Lattice gas on the Shastry–Sutherland lattice, with a hard core, V₇, V₈ and V₉

The infinite Shastry–Sutherland lattice has sites (1,−2), (−2,−1), (2,1), (−1,2), repeated with periods (6,0) and (0,6), with metric R² = x² + y². Each site has an occupation n = 0 or 1, and H = Σ V nᵢnⱼ, counting each pair once, with couplings labelled by symmetry class. No two particles may form a pair of class 1, 2, 3, 4, 5 or 6.

class | R² | example | pairs per site
1 | 8 | (4,−1) to (2,1) | 1/2
2 | 10 | (2,1) to (−1,2) | 2
3 | 20 | (−2,−1) to (2,1) | 1
4 | 32 | (1,−2) to (5,2) | 1/2
5 | 34 | (1,−2) to (−4,1) | 2
6 | 36 | (−4,1) to (2,1) | 2
7 | 58 | (−5,−2) to (2,1) | 2
8 | 68 | (4,−1) to (−4,1) | 1
9 | 72 | (1,−2) to (−5,4) | 1

Bound the least energy per site E₀ at each density θ from 0 to close packing, for (V₇, V₈, V₉) = (4, 1, 4), (−3, 1, −2), (4, 3, −3), (5, −1, −4), (12, −9, 13), (5, −5, 3) and (4, −1, 3).

With spatial averages θ = ⟨n⟩ and P = ⟨nᵢnⱼ⟩, the energy per site is E = 2V₇P₇ + V₈P₈ + V₉P₉. An inequality that holds in every state of a small cluster can be averaged over all the cluster's symmetry images. That makes it a linear constraint on these moments in any configuration, periodic or not. Below, a, b, c, … are the values on a cluster's sites, in order, and brackets give the classes of their pairs. Coexisting domains of two structures attain the chord between their points (θ, E). Kanamori's method proves a chord to be E₀ by writing E minus the chord as a sum of nonnegative terms.

For (4, 1, 4), E = 8P₇ + P₈ + 4P₉. A search of periodic cells suggests these structures, with moments (θ, P₇, P₈, P₉):
I: the empty lattice; (0, 0, 0, 0); E = 0
II: particles only where 5x − y ≡ 1, 5 mod 24 (16-site cell); (1/8, 0, 0, 0); E = 0
III: particles only where 4x + y ≡ 0, 10 mod 15 (20-site cell); (3/20, 1/20, 1/10, 1/10); E = 9/10

Chord I–II is exact, as E = 8P₇ + P₈ + 4P₉ ≥ 0.
On the 8-site cluster a (−1,−4), b (1,−2), c (−2,−1), d (4,−1), e (−4,1), f (2,1), g (−1,2), k (1,4) [ab, ac, ad, ae, af, ag, bc, bd, be, bf, bg, bk, cd, ce, cf, cg, ck, df, dg, dk, ef, eg, ek, fg, fk, gk excluded; ak, de in class 8], the integer N = a+b+c+d+e+f+g+k has ⟨N⟩ = 8θ and ⟨N²⟩ = 8θ + 4P₈, so (N−1)(N−2) ≥ 0 gives L₁ = 1 − 8θ + 2P₈ ≥ 0.
On the 8-site cluster a (1,−2), b (−2,−1), c (4,−1), d (2,1), e (−1,2), f (5,2), g (1,4), k (4,5) [ab, ac, ad, ae, af, ag, bc, bd, be, bg, cd, ce, cf, cg, ck, de, df, dg, dk, ef, eg, ek, fg, fk, gk excluded; ak, bf in 7; bk in 9], N = a+b+c+d+e+f+g+k has ⟨N⟩ = 8θ and ⟨N²⟩ = 8θ + 4P₇ + 2P₉, so (N−1)(N−2) ≥ 0 gives L₂ = 1 − 8θ + 2P₇ + P₉ ≥ 0.
Chord II–III is exact, as E − (36θ − 9/2) = (1/2)L₁ + 4L₂ ≥ 0.
On (1,−2), (2,1), (−5,4) [ab excluded; bc in 7; ac in 9], (a+b−c)(a+b−c−1) ≥ 0 gives L₃ = θ − P₇ − P₉ ≥ 0.
On a (1,−2), b (8,1), c (−1,2), d (1,4) [ac, ad, cd excluded; ab, bd in 7; bc in a further class 11, with R² = 82], N = a−b+c+d has ⟨N⟩ = 2θ and ⟨N²⟩ = 4θ − 4P₇ − 2P₁₁, so N(N−1) ≥ 0 gives θ − 2P₇ − P₁₁ ≥ 0. On a (−4,1), b (2,1), c (5,2), d (−1,8) [ab, bc excluded; ad, bd in 7; cd in 9; ac in 11], N = a+b+c−d has ⟨N⟩ = 2θ and ⟨N²⟩ = 4θ − 4P₇ − 2P₉ + 2P₁₁, so N(N−1) ≥ 0 gives θ − 2P₇ − P₉ + P₁₁ ≥ 0. Adding these two cancels P₁₁ and leaves L₄ = 2θ − 4P₇ − P₉ ≥ 0.
Also 3/20 − θ = (3/20)L₂ + (1/10)L₃ + (1/20)L₄, so III is close-packed.

So at chemical potential μ the ground state has θ = 1/8 for 0 < μ < 36. A linear program at fixed θ also bounds E₀, starting from the range that the one-site moment leaves each term alone (Fréchet's inequalities). The table gives its bound at the θ of II and III as larger clusters are admitted, and the worst gap there, relative to |E| = 9/10 of III.

θ | 1/8 | 3/20 | gap
each term alone (Fréchet) | 0 | 0 | 100%
plus L on ≤ 3 sites | 0 | 0 | 100%
plus L on ≤ 4 sites | 0 | 0 | 100%
plus L on ≤ 8 sites | 0 | 9/10 | 0

For (−3, 1, −2), E = −6P₇ + P₈ − 2P₉. The candidates are:
I: θ = 0, E = 0
IV: particles only at (4,−13), (2,1), (−7,2), with periods (6,6), (18,−18) (24-site cell); (1/8, 1/24, 0, 1/12); E = −5/12
III: θ = 3/20, E = −2/5

Chord I–IV is exact, as E + (10/3)θ = (2/3)L₃ + (4/3)L₄ + P₈ ≥ 0.
Chord IV–III is exact, as E − ((2/3)θ − 1/2) = (1/2)L₁ + (2/3)L₃ + (4/3)L₄ ≥ 0.
So θ = 1/8 for −10/3 < μ < 2/3. At θ = 1/8 the linear program's bound, with Fréchet's inequalities always kept, drops from −5/12 to −7/16 without L₃ and −3/4 without L₄. No other single L matters there.

For (4, 3, −3), E = 8P₇ + 3P₈ − 3P₉. The candidates are:
I: θ = 0, E = 0
V: particles only where x − y ≡ 5 mod 12 (8-site cell); (1/8, 0, 0, 1/8); E = −3/8
III: θ = 3/20, E = 2/5

Chord I–V is exact, as E + 3θ = 3L₃ + 11P₇ + 3P₈ ≥ 0.
On a (−1,−4), b (1,−2), c (−2,−1), d (4,−1), e (−4,1), f (2,1), g (−1,2), k (5,2), l (1,4), m (−2,5), add these lines, whose means follow the arrows:
  a − (b + c + d + e + f + g + k + l + m) → −8θ
  2km + bm + ck → 4P₇
  de − al → 0, in class 8
  dm − ak → 0, in a further class 9′, with R² = 72
  ek − am → 0, in class 11
Over 21 allowed states the least sum is −1, so L₅ = 1 − 8θ + 4P₇ ≥ 0.
Chord V–III is exact, as E − (31θ − 17/4) = (3/2)L₁ + 3L₃ + (11/4)L₅ ≥ 0.
So θ = 1/8 for −3 < μ < 31. At θ = 3/20 the linear program's bound drops from 2/5 to 1/10 without L₁. No other single L matters there.

For (5, −1, −4), E = 10P₇ − P₈ − 4P₉. The candidates are:
I: θ = 0, E = 0
VI: particles only where x − y ≡ 1, 11 mod 24 (16-site cell); (1/8, 0, 1/8, 1/8); E = −5/8
III: θ = 3/20, E = 0

On (−1,−4), (8,1), (1,4) [bc in 7; ac in 8; ab in a further class 13, with R² = 106], (a+b−c)(a+b−c−1) ≥ 0 gives θ − P₇ − P₈ + P₁₃ ≥ 0. On a (−4,1), b (2,1), c (5,2), d (−1,8) [ab, bc excluded; ad, bd in 7; cd in 9; ac in 11], N = a+b+c−d has ⟨N⟩ = 2θ and ⟨N²⟩ = 4θ − 4P₇ − 2P₉ + 2P₁₁, so N(N−1) ≥ 0 gives θ − 2P₇ − P₉ + P₁₁ ≥ 0. On a (1,−2), b (10,−1), c (2,1), d (1,4) [ac, ad, cd excluded; bc in 8; ab in 11; bd in 13], N = a−b+c+d has ⟨N⟩ = 2θ and ⟨N²⟩ = 4θ − 2P₈ − 2P₁₁ − 2P₁₃, so N(N−1) ≥ 0 gives θ − P₈ − P₁₁ − P₁₃ ≥ 0. Adding these three cancels P₁₁ and P₁₃ and leaves L₆ = 3θ − 3P₇ − 2P₈ − P₉ ≥ 0.
Chord I–VI is exact, as E + 5θ = (7/2)L₃ + (1/2)L₆ + 15P₇ ≥ 0.
Chord VI–III is exact, as E − (25θ − 15/4) = (7/2)L₃ + (15/4)L₅ + (1/2)L₆ ≥ 0.
So θ = 1/8 for −5 < μ < 25.

For (12, −9, 13), E = 24P₇ − 9P₈ + 13P₉. The candidates are:
I: θ = 0, E = 0
VII: particles only at (10,−1), (2,1), (−7,8), (1,10), with periods (18,0), (0,18) (36-site cell); (1/9, 0, 1/18, 0); E = −1/2
II: θ = 1/8, E = 0
VIII: particles only at (4,−13), (−2,−7), (8,−5), (2,1), (−7,2), (−1,8), (7,10), (−5,16), with periods (18,0), (0,30) (60-site cell); (2/15, 1/30, 1/30, 0); E = 1/2
III: θ = 3/20, E = 8/5

On (4,−1), (−4,1), (2,7) [ab, ac in 8; bc in 9], (b+c−a)(b+c−a−1) ≥ 0 gives L₇ = θ − 2P₈ + P₉ ≥ 0.
Chord I–VII is exact, as E + (9/2)θ = (9/2)L₇ + 24P₇ + (17/2)P₉ ≥ 0.
On a (1,−2), b (−2,−1), c (4,−1), d (−4,1), e (2,1), f (−1,2), g (5,2), k (1,4), l (−2,5), m (4,5), o (2,7), add:
  −(a + b + e + f + g + k + l + m) → −8θ
  al + am + bg + gl → 4P₇
  −(cd + co) → −2P₈
  bm + do → 2P₉
Over 26 allowed states the least sum is −1, so L₈ = 1 − 8θ + 4P₇ − 2P₈ + 2P₉ ≥ 0.
Chord VII–II is exact, as E − (36θ − 9/2) = (9/2)L₈ + 6P₇ + 4P₉ ≥ 0.
Chord II–VIII is exact, as E − (60θ − 15/2) = 3L₂ + (9/2)L₈ + P₉ ≥ 0.
On the sites of L₅, add:
  m − (a + b + c + d + e + f + g + l) → −7θ
  −bm − 2km → −3P₇
  al + de → 2P₈
  ak − dm → 0, in class 9′
Over 21 allowed states the least sum is −1, so L₉ = 1 − 7θ − 3P₇ + 2P₈ ≥ 0.
Chord VIII–III is not proved: E − (66θ − 183/22) = (30/11)L₂ + (111/22)L₈ + (6/11)L₉ + (2/11)P₉ ≥ 0 falls 1/55 short, at moments (3/22, 1/22, 1/22, 0) for which no structure was found.
So θ = 1/9 for −9/2 < μ < 36 and θ = 1/8 for 36 < μ < 60. This leaves out the structures next to an unproved chord.

For (5, −5, 3), E = 10P₇ − 5P₈ + 3P₉. The candidates are:
I: θ = 0, E = 0
VII: θ = 1/9, E = −5/18
VI: θ = 1/8, E = −1/4
III: θ = 3/20, E = 3/10

Chord I–VII is exact, as E + (5/2)θ = (5/2)L₇ + 10P₇ + (1/2)P₉ ≥ 0.
Chord VII–VI is exact, as E − (2θ − 1/2) = 2L₇ + (1/2)L₈ + 8P₇ ≥ 0.
Chord VI–III is exact, as E − (22θ − 3) = (7/6)L₅ + (2/3)L₆ + (11/6)L₈ ≥ 0.
So θ = 1/9 for −5/2 < μ < 2 and θ = 1/8 for 2 < μ < 22.

For (4, −1, 3), E = 8P₇ − P₈ + 3P₉. The candidates are:
I: θ = 0, E = 0
VII: θ = 1/9, E = −1/18
II: θ = 1/8, E = 0
III: θ = 3/20, E = 3/5

Chord I–VII is exact, as E + (1/2)θ = (1/2)L₇ + 8P₇ + (5/2)P₉ ≥ 0.
Chord VII–II is exact, as E − (4θ − 1/2) = (1/2)L₈ + 6P₇ + 2P₉ ≥ 0.
Chord II–III is exact, as E − (24θ − 3) = 2L₂ + (1/2)L₅ + (1/2)L₈ ≥ 0.
So θ = 1/9 for −1/2 < μ < 4 and θ = 1/8 for 4 < μ < 24.

The searches whose results were kept took 0.4 s, with candidate clusters and inequalities already listed.